Stability against breakup of charges (+1, −1, −2, +2) of masses (10, 10, 1.5, 1)

Four point charges move in continuous three-dimensional space, with H = Σ pᵢ²/2mᵢ + Σᵢ<ⱼ qᵢqⱼ/rᵢⱼ and ħ = 1. Particles 1 to 4 have charges +1, −1, −2, +2 and masses 10, 10, 1.5, 1. E is the bottom of the spectrum, at zero total momentum. Labels such as 12 name groups of particles. Is there a bound state, and by how much?

All bounds are rounded outwards (lower ones down, upper ones up). Percentages come from the printed numbers and, except the first trial function's, are rounded down.

By the HVZ theorem the continuum starts at the lowest breakup into two fragments. A trial energy proves binding only against lower bounds on those. A fragment with no attraction counts as 0, and a pair with attraction −g/r and ν = 1/mᵢ + 1/mⱼ has −g²/(2ν). Triples are bounded below by a verified local energy (Barta) or by their pairs. Upper bounds come from Gaussians or from their own breakups. Rounded outwards:
12: g = 1, ν = 0.2, energy −2.5
13: g = 2, ν = 23/30, energy [−2.60870, −2.60869]
24: g = 2, ν = 1.1, energy [−1.81819, −1.81818]
34: g = 4, ν = 5/3, energy −4.8
123: [−2.62154, −2.60869], not shown to be below its pair 13
124: [−2.50300, −2.50000], not shown to be below its pair 12
134: [−4.90608, −4.89326], at least 1.9% below its pair 34
234: [−4.80692, −4.80000], not shown to be below its pair 34

The breakups are:
fragments | their charges | energy
12 + 34 | 0, 0 | −7.3
134 + 2 | +1, −1 | [−4.90608, −4.89326]
234 + 1 | −1, +1 | [−4.80692, −4.80000]
13 + 24 | −1, +1 | [−4.42689, −4.42687]
123 + 4 | −2, +2 | [−2.62154, −2.60869]
124 + 3 | +2, −2 | [−2.50300, −2.50000]
14 + 23 | +3, −3 | 0
The lowest is 12 + 34.

A first trial function is exp(−Σ aᵢⱼrᵢⱼ²), with a₁₂ = 7.1, a₁₃ = 0.013, a₂₄ = 0.0063, a₃₄ = 1.6 and the rest zero. Its kinetic energy is (3/2)Σaν ≈ (3/2)(7.1 × 0.2 + 0.013 × 23/30 + 0.0063 × 1.1 + 1.6 × 5/3) ≈ 6.16. Each ⟨1/r⟩ is √(8/(πΩ)), where Ω is the pair's resistance in a network of conductances aᵢⱼ: Ω₁₂ = 0.1408, Ω₁₃ = 51.89, Ω₁₄ = 52.11, Ω₂₃ = 51.94, Ω₂₄ = 52.16, Ω₃₄ = 0.6233. The potential energy is −4.253 − 2 × 0.2215 + 2 × 0.2211 + 2 × 0.2214 − 2 × 0.2210 − 4 × 2.021 ≈ −12.34. The total, about −6.18, is 15% short of −7.30000.

Sums of such Gaussians, with every aᵢⱼ locally optimized as a random search adds terms, under a growing cap on their widths, give in ball arithmetic the upper bounds U. Margins are relative, and rounded down.
Gaussians | U | margin below −7.30000 | seconds
1 | −6.185 | −15.3% | 0.05
3 | −7.063 | −3.25% | 0.2
8 | −7.274 | −0.357% | 0.6
20 | −7.29754 | −0.0337% | 1.3
60 | −7.29959 | −0.00562% | 2.7
200 | −7.29980 | −0.00274% | 9.9

The best U stays 2.0×10⁻⁴ above the fragments' upper bound, with ⟨r₁₄⟩ = 52 in the last trial state. So no binding is found, though these bounds don't exclude it. A separate splitting of H into triples gives E ≥ −7.612, so the binding energy is at most 0.312.